Quantum Max Cut on a graph with 13 vertices and 24 edges

On 13 qubits, hᵢⱼ = (1 − SWAPᵢⱼ)/2 projects on a singlet. Bound the top eigenvalue λ of Σ hᵢⱼ over the 24 edges 1–2, 1–10, 1–12, 2–3, 2–4, 2–12, 3–4, 3–6, 4–5, 4–8, 4–10, 5–6, 5–8, 6–7, 6–12, 7–8, 7–13, 8–9, 9–10, 9–13, 10–11, 11–12, 11–13, 12–13.

Bounds are rounded outwards (lower ones down, upper ones up). Percentages come from the printed bounds, and the share of λ that the matching achieves is rounded down.

Any state's score bounds λ from below. A maximum cut, {1,3,4,5,7,9,11,12} | {2,6,8,10,13}, misses 1–12, 3–4, 4–5, 11–12, and scores 20/2 as a product state. Singlets on the matching 1–12, 3–6, 4–5, 7–13, 8–9, 10–11 leave 1/4 on the other edges, and score 6 + 18/4 = 10.5.

From above, a star of d edges has Σh ≤ (d+1)/2, so the positive parts of 2⟨h⟩ − 1 form a fractional matching. Its dual, yᵢ + yⱼ ≥ 1 with y = 1/2 on every vertex, gives λ ≤ (24 + 6.5)/2 = 15.25.

Squares of Hermitian operators are nonnegative, and expand by h² = h and {hᵢⱼ, hᵢₖ} = (hᵢⱼ + hᵢₖ − hⱼₖ)/2. Images are under (1 3)(4 12)(5 11)(6 10)(7 9)(8 13).
  (2 − (h₆,₇ + h₇,₈ + h₇,₁₃))² = 4 − 2(h₆,₇ + h₇,₈ + h₇,₁₃) − 0.5(h₆,₈ + h₆,₁₃ + h₈,₁₃), weight 3, 2 images
  (5 − h₆,₇ − 3(h₇,₈ + h₇,₁₃))² = 25 − 6h₆,₇ − 15(h₇,₈ + h₇,₁₃) − 1.5(h₆,₈ + h₆,₁₃) − 4.5h₈,₁₃, weight 2, 2 images
  (9 − 4(h₁,₁₀ + h₄,₁₀ + h₁₀,₁₁) − 2h₉,₁₀)² = 81 − 36(h₁,₁₀ + h₄,₁₀ + h₁₀,₁₁) − 20h₉,₁₀ − 8(h₁,₄ + h₁,₁₁ + h₄,₁₁) − 4(h₁,₉ + h₄,₉ + h₉,₁₁), weight 1, 2 images
  (3 − 2(h₁,₂ + h₁,₁₂ + h₂,₁₂))² = 9 − 6(h₁,₂ + h₁,₁₂ + h₂,₁₂), weight 6, 2 images
  (3 − 2(h₄,₅ + h₄,₈ + h₅,₈))² = 9 − 6(h₄,₅ + h₄,₈ + h₅,₈), weight 6, 2 images
The weighted sum is ≥ 0, with constant 2×3×4 + 2×2×25 + 2×81 + 2×6×9 + 2×6×9 = 502. Dropping non-edges, each coefficient of −h should reach 36:
  1–2, 2–3: 6×6 = 36
  1–10, 3–6: 36
  1–12, 3–4: 6×6 = 36
  2–4, 2–12: 6×6 = 36
  4–5, 11–12: 6×6 = 36
  4–8, 12–13: 6×6 = 36
  4–10, 6–12: 36
  5–6, 10–11: 36
  5–8, 11–13: 6×6 = 36
  6–7, 9–10: 3×2 + 2×6 + 20 = 38
  7–8, 9–13: 3×2 + 2×15 = 36
  7–13, 8–9: 3×2 + 2×15 = 36
So λ ≤ 502/36 < 13.9445.

Diagonalization certifies 12.8604 ≤ λ ≤ 12.8605. Measured from the lower end, the stars are 19% off and these squares 8.4%. At level k of a hierarchy, a semidefinite program finds the best sum of squares of degree-k polynomials in Paulis or swaps:
  Pauli level 1 (42 moments): λ ≤ 19.1009, 49% off
  swap level 1 (1137 moments, 0.6 s): λ ≤ 13.3216, 3.6% off
  Pauli level 2 (1137 moments, 1 s): λ ≤ 13.1485, 2.2% off

Uncertified ⟨h⟩ at swap level 1 (in brackets, the top eigenstate), for one edge of each symmetry class: 0.58 (0.56) on 1–2, 0.62 (0.58) on 1–10, 0.49 (0.41) on 1–12, 0.41 (0.43) on 2–4, 0.63 (0.49) on 4–5, 0.37 (0.39) on 4–8, 0.56 (0.59) on 4–10, 0.65 (0.68) on 5–6, 0.46 (0.45) on 5–8, 0.54 (0.51) on 6–7, 0.68 (0.68) on 7–8, 0.67 (0.66) on 7–13. The relaxation puts 24.218 on the 78 pairs within {1…13}, where a total spin ≥ 1/2 allows (13 − 1)(13 + 3)/8 = 24. That constraint alone gives 13.3010, closing 4% of the gap.

By the printed squares alone, the matching achieves 10.5/13.9445 ≥ 75.2% of λ.